How heavy must a charge −1/3 be to bind to a one-electron ion of nuclear charge 0.8?

In atomic units and in the continuum, two distinguishable particles around a fixed centre 3 have H = p₁²/2 + p₂²/(2m) − 0.8/r₁₃ − 4/(15r₂₃) + 1/(3r₁₂). Bound m*, the infimum of the masses m for which H has a level below its continuum.

Final and intermediate bounds are rounded outwards (lower ones down, upper ones up), with their coefficients rounded in the safe direction. Gaps come from the printed bounds.

1. Projection. For m ≤ 27/4 the threshold is −0.32, and states with particle 1 outside e^(−0.8r) have at least −0.08 − 8m/225 ≥ −0.32. With P the projector on that orbital, 1/r₁₂ ≥ P/√(r² + 2.17²), where r = r₂₃, by Cauchy–Schwarz and ⟨r₁₃²⟩ = 75/16 ≤ 2.17². So nothing binds unless particle 2 binds in −W, with rW = (1/3)(0.8 − u/√(1 + u²)) and u = r/2.17. W is positive only for u < 4/3.

2. Hardy. Nothing binds if r²W ≤ 1/(8m). The slope of u²/√(1 + u²) is u(u² + 2)/(1 + u²)^(3/2), which rises until u = √2 and then stays above 1. The maximum of 0.8u − u²/√(1 + u²) lies at or below u = 0.50, since 0.50·2.25/1.25^(3/2) ≥ 0.8. There it equals u²/(1 + u²)^(3/2), which increases up to √2. So it's at most 0.50²/1.25^(3/2) ≤ 0.179, and m* ≥ 1/(8·(1/3)·2.17·0.179) ≥ 0.965.

3. Bargmann. Binding needs 2m∫rW₊dr > 1. The integral is (1/3)·2.17·[0.8u − √(1 + u²)] between 0 and 4/3, or 217/750, so m* ≥ 1/(2·(217/750)) = 375/217 ≥ 1.728.

4. Glaser, Grosse, Martin and Thirring. Binding needs 6m²∫r³W₊²dr ≥ 1. Here ∫u(0.8 − u/√(1 + u²))₊²du = 0.82·(4/3)² − 0.8·((4/3)·(5/3) − ln(3)) − ln(5/3) ≤ 0.0481, so m* ≥ 1/((1/3)·2.17·√(6·0.0481)) ≥ 2.573.

5. Binding at m = 5. The two atoms now lie at −0.32 and −8/45, and E is the bottom of H's spectrum. Any state's mean energy bounds E from above. Put r₁₂ = x + y, r₁₃ = x + z, r₂₃ = y + z, with volume r₁₂r₁₃r₂₃ dx dy dz. For the weight exp(−αx − βy − γz), let Π = αβγ. In units of 1/Π³, the overlap (the integral of 1) is 2(α + β + γ)(αβ + αγ + βγ) − 4Π, and the integral of 1/r₁₂ is 2α²β² + (α + β + γ)Π. By parts, ψ = e^(−F) has ⟨p²⟩ = ⟨∇²F⟩/2. Between two exponentials with exponents a, b and a′, b′ at a particle, its p² gives (a + b)(a′ + b′) − (ab′ + a′b)(1 − cos θ), with θ the angle there, and the integral of 1 − cos θ₁ is 4α²(β + γ). Take ψ = φ + χ/3, with φ = exp(r₁₂ − 5r₁₃ − 11r₂₃) and χ = exp(r₁₂ − 7r₁₃ − 5r₂₃).
φ² has (α, β, γ) = (8, 20, 32), Π = 5120 and overlap 2·60·1056 − 4·5120 = 106240. 1/r₁₂ gives 2·160² + 307200 = 358400, 1/r₁₃ gives 2·256² + 307200 = 438272 and 1/r₂₃ gives 2·640² + 307200 = 1126400.
Then p₁² gives −358400 + 5·438272 = 1832960 and p₂² gives −358400 + 11·1126400 = 12032000. The kinetic energy is (1/2)·1832960 + 0.1·12032000 = 2119680 and the net attraction is −(1/3)·358400 + 0.8·438272 + (4/15)·1126400 = 7972864/15.
φχ has (α, β, γ) = (10, 14, 28), Π = 3920 and overlap 2·52·812 − 4·3920 = 68768. 1/r₁₂ gives 2·140² + 203840 = 243040, 1/r₁₃ gives 2·280² + 203840 = 360640 and 1/r₂₃ gives 2·392² + 203840 = 511168. The three 1 − cos θ give 16800, 29792 and 75264.
Then p₁² gives 24·68768 + 12·16800 = 1852032 and p₂² gives 40·68768 + 16·29792 = 3227392. The kinetic energy is (1/2)·1852032 + 0.1·3227392 = 1248755.2 and the net attraction is −(1/3)·243040 + 0.8·360640 + (4/15)·511168 = 5157152/15.
χ² has (α, β, γ) = (12, 8, 24), Π = 2304 and overlap 2·44·576 − 4·2304 = 41472. 1/r₁₂ gives 2·96² + 101376 = 119808, 1/r₁₃ gives 2·288² + 101376 = 267264 and 1/r₂₃ gives 2·192² + 101376 = 175104.
Then p₁² gives −119808 + 7·267264 = 1751040 and p₂² gives −119808 + 5·175104 = 755712. The kinetic energy is (1/2)·1751040 + 0.1·755712 = 951091.2 and the net attraction is −(1/3)·119808 + 0.8·267264 + (4/15)·175104 = 220569.6.
Relative to φ², the other two have the weights (2/3)·(64/49)³ ≈ 1.485458 and (1/9)·(20/9)³ ≈ 1.219326. The sums are about 258959.9 for the norm, 5134344 for the kinetic energy and 1311186 for the attraction.
Multiplying the exponents by λ gives ⟨H⟩ ≤ 19.8268λ² − 5.06327λ. At λ ≈ 0.1277, E ≤ −5.06327²/(4·19.8268) ≤ −0.32325. That is below −0.32.

Result: 2.573 ≤ m* ≤ 5. Relative to the mass at which the two atoms are degenerate, 9, the gaps are 44.8% (Hardy), 36.4% (Bargmann) and 27.0% (squared potential).

Second case. Two distinguishable particles around a fixed centre 3 have H = p₁²/2 + p₂²/(2m) − 0.8/r₁₃ − 0.32/r₂₃ + 0.4/r₁₂.

1. Projection. For m ≤ 75/16 the threshold is −0.32, and states with particle 1 outside e^(−0.8r) have at least −0.08 − 0.0512m ≥ −0.32. With P the projector on that orbital, 1/r₁₂ ≥ P/√(r² + 2.17²), where r = r₂₃, by Cauchy–Schwarz and ⟨r₁₃²⟩ = 75/16 ≤ 2.17². So nothing binds unless particle 2 binds in −W, with rW = 0.4(0.8 − u/√(1 + u²)) and u = r/2.17. W is positive only for u < 4/3.

2. Hardy. Nothing binds if r²W ≤ 1/(8m). The maximum of 0.8u − u²/√(1 + u²) lies at or below u = 0.50, since 0.50·2.25/1.25^(3/2) ≥ 0.8. There it equals u²/(1 + u²)^(3/2), which increases up to √2. So it's at most 0.50²/1.25^(3/2) ≤ 0.179, and m* ≥ 1/(8·0.4·2.17·0.179) ≥ 0.804.

3. Bargmann. Binding needs 2m∫rW₊dr > 1. The integral is 0.4·2.17·[0.8u − √(1 + u²)] between 0 and 4/3, or 0.3472, so m* ≥ 1/(2·0.3472) = 625/434 ≥ 1.440.

4. Glaser, Grosse, Martin and Thirring. Binding needs 6m²∫r³W₊²dr ≥ 1. Here ∫u(0.8 − u/√(1 + u²))₊²du = 0.82·(4/3)² − 0.8·((4/3)·(5/3) − ln(3)) − ln(5/3) ≤ 0.0481, so m* ≥ 1/(0.4·2.17·√(6·0.0481)) ≥ 2.144.

5. Binding at m = 4.1. The two atoms now lie at −0.32 and −0.20992, and E is the bottom of H's spectrum. Take ψ = φ + 2χ/3, with φ = exp(r₁₂ − 4r₁₃ − 10r₂₃) and χ = exp(r₁₂ − 6r₁₃ − 5r₂₃).
φ² has (α, β, γ) = (6, 18, 28), Π = 3024 and overlap 2·52·780 − 4·3024 = 69024. 1/r₁₂ gives 2·108² + 157248 = 180576, 1/r₁₃ gives 2·168² + 157248 = 213696 and 1/r₂₃ gives 2·504² + 157248 = 665280.
Then p₁² gives −180576 + 4·213696 = 674208 and p₂² gives −180576 + 10·665280 = 6472224. The kinetic energy is (1/2)·674208 + (5/41)·6472224 = 46182384/41 and the net attraction is −0.4·180576 + 0.8·213696 + 0.32·665280 = 311616.
φχ has (α, β, γ) = (8, 13, 25), Π = 2600 and overlap 2·46·629 − 4·2600 = 47468. 1/r₁₂ gives 2·104² + 119600 = 141232, 1/r₁₃ gives 2·200² + 119600 = 199600 and 1/r₂₃ gives 2·325² + 119600 = 330850. The three 1 − cos θ give 9728, 22308 and 52500.
Then p₁² gives 15·47468 + 10·9728 = 809300 and p₂² gives 36·47468 + 15·22308 = 2043468. The kinetic energy is (1/2)·809300 + (5/41)·2043468 = 26807990/41 and the net attraction is −0.4·141232 + 0.8·199600 + 0.32·330850 = 209059.2.
χ² has (α, β, γ) = (10, 8, 22), Π = 1760 and overlap 2·40·476 − 4·1760 = 31040. 1/r₁₂ gives 2·80² + 70400 = 83200, 1/r₁₃ gives 2·220² + 70400 = 167200 and 1/r₂₃ gives 2·176² + 70400 = 132352.
Then p₁² gives −83200 + 6·167200 = 920000 and p₂² gives −83200 + 5·132352 = 578560. The kinetic energy is (1/2)·920000 + (5/41)·578560 = 21752800/41 and the net attraction is −0.4·83200 + 0.8·167200 + 0.32·132352 = 142832.64.
Relative to φ², the other two have the weights (4/3)·(378/325)³ ≈ 2.097800 and (4/9)·(189/110)³ ≈ 2.254368. The sums are about 238578.0 for the norm, 3694122 for the kinetic energy and 1072178 for the attraction.
Multiplying the exponents by λ gives ⟨H⟩ ≤ 15.4840λ² − 4.49403λ. At λ ≈ 0.1451, E ≤ −4.49403²/(4·15.4840) ≤ −0.32608. That is below −0.32.

Result: 2.144 ≤ m* ≤ 4.1. Relative to the mass at which the two atoms are degenerate, 25/4, the gaps are 52.7% (Hardy), 42.6% (Bargmann) and 31.3% (squared potential).